Testing seven moments of two boson modes

The a are boson annihilation operators. Does any state have these means?
  (a) ⟨a₂⟩ = −0.44, ⟨a₁a₂⟩ = 0.04, ⟨a₂†a₁⟩ = −0.32, ⟨a₂†a₂⟩ = 1.04, ⟨a₂†a₁a₂⟩ = 0.12, ⟨a₂†a₁²a₂⟩ = 0, ⟨a₁†a₂†a₁a₂⟩ = 0.04
  (b) ⟨a₂⟩ = 0.32, ⟨a₁a₂⟩ = 0.18, ⟨a₂†a₁⟩ = 0.22, ⟨a₂†a₂⟩ = 0.58, ⟨a₂†a₁a₂⟩ = 0.34, ⟨a₂†a₁²a₂⟩ = 0, ⟨a₁†a₂†a₁a₂⟩ = 0.22
  (c) ⟨a₂⟩ = −0.12, ⟨a₁a₂⟩ = 0, ⟨a₂†a₁⟩ = −0.28, ⟨a₂†a₂⟩ = 0.42, ⟨a₂†a₁a₂⟩ = 0.2, ⟨a₂†a₁²a₂⟩ = −0.5, ⟨a₁†a₂†a₁a₂⟩ = 0.5
  (d) ⟨a₂⟩ = 0.25, ⟨a₁a₂⟩ = −0.2, ⟨a₂†a₁⟩ = 0.2, ⟨a₂†a₂⟩ = 0.85, ⟨a₂†a₁a₂⟩ = 0.1, ⟨a₂†a₁²a₂⟩ = 0, ⟨a₁†a₂†a₁a₂⟩ = 0.05

(a) For A = x₁ + x₂·a₂ + x₃·a₁†a₂ + x₄·a₁a₂ with real x, every state has ⟨A†A⟩ = xᵀMx ≥ 0. Here Mᵢⱼ is the real part of ⟨Oᵢ†Oⱼ⟩, for the operators O in A. The given means are real, so the adjoint of each operator has the same mean:
  M₁₁ = 1; M₁₂ = ⟨a₂⟩; M₁₃ = ⟨a₂†a₁⟩; M₁₄ = ⟨a₁a₂⟩
  M₂₂ = ⟨a₂†a₂⟩; M₂₃ = ⟨a₂†a₁a₂⟩; M₂₄ = ⟨a₂†a₁a₂⟩
  M₃₃ = ⟨a₂†a₂⟩ + ⟨a₁†a₂†a₁a₂⟩; M₃₄ = ⟨a₂†a₁²a₂⟩
  M₄₄ = ⟨a₁†a₂†a₁a₂⟩
With the given numbers, M = [[1, −0.44, −0.32, 0.04], [−0.44, 1.04, 0.12, 0.12], [−0.32, 0.12, 1.08, 0], [0.04, 0.12, 0, 0.04]]. No principal 2 × 2 minor is negative. Completing squares,
  25xᵀMx = (x₁ + 3x₂ + x₄)² + (1/6)(12x₁ − 7x₂ − 4x₃)² + (1/318)(53x₂ − 10x₃)² + (1273/53)x₃².

No square has a negative coefficient, which proves nothing by itself. But the means are those of (1 − 2a₁† + 3a₂† + a₁†a₂† + a₁†² − 2a₂†²)|0⟩, of squared norm 25.

(b) With the given numbers, M = [[1, 0.32, 0.22, 0.18], [0.32, 0.58, 0.34, 0.34], [0.22, 0.34, 0.8, 0], [0.18, 0.34, 0, 0.22]]. Completing squares,
  50xᵀMx = (1/11)(9x₁ + 17x₂ + 11x₄)² + (1/330)(23x₁ + 30x₂ + 187x₃)² + (1/36930)(1231x₁ − 61x₃)² − (81329/1231)x₃².

The squared forms are independent, so a negative coefficient makes xᵀMx negative for some x, and no state has these means. For example, A = 2a₂ − 2a₁a₂ − a₁†a₂ demands 5⟨a₂†a₂⟩ − 12⟨a₂†a₁a₂⟩ + 4⟨a₂†a₁²a₂⟩ + 5⟨a₁†a₂†a₁a₂⟩ ≥ 0, but 5·0.58 − 12·0.34 + 5·0.22 = −0.08.

(c) With the given numbers, M = [[1, −0.12, −0.28, 0], [−0.12, 0.42, 0.2, 0.2], [−0.28, 0.2, 0.92, −0.5], [0, 0.2, −0.5, 0.5]]. Completing squares,
  50xᵀMx = (2x₂ − 5x₃ + 5x₄)² + (1/17)(−6x₁ + 17x₂ + 20x₃)² + (2/6919)(407x₁ − 59x₃)² − (1439/407)x₃².

No state has these means: A = 2a₂ − 3a₁a₂ − 2a₁†a₂ demands 8⟨a₂†a₂⟩ − 20⟨a₂†a₁a₂⟩ + 12⟨a₂†a₁²a₂⟩ + 13⟨a₁†a₂†a₁a₂⟩ ≥ 0, but 8·0.42 − 20·0.2 + 12·(−0.5) + 13·0.5 = −0.14.

(d) With the given numbers, M = [[1, 0.25, 0.2, −0.2], [0.25, 0.85, 0.1, 0.1], [0.2, 0.1, 0.9, 0], [−0.2, 0.1, 0, 0.05]]. Completing squares,
  20xᵀMx = (−4x₁ + 2x₂ + x₄)² + (1/4)(4x₁ + 13x₂ + 4x₃)² + (1/14)(−11x₂ + 14x₃)² − (1061/28)x₂².

No state has these means: A = 1 − a₂ + 4a₁a₂ demands 1 − 2⟨a₂⟩ + 8⟨a₁a₂⟩ + ⟨a₂†a₂⟩ − 8⟨a₂†a₁a₂⟩ + 16⟨a₁†a₂†a₁a₂⟩ ≥ 0, but 1 − 2·0.25 + 8·(−0.2) + 0.85 − 8·0.1 + 16·0.05 = −0.25.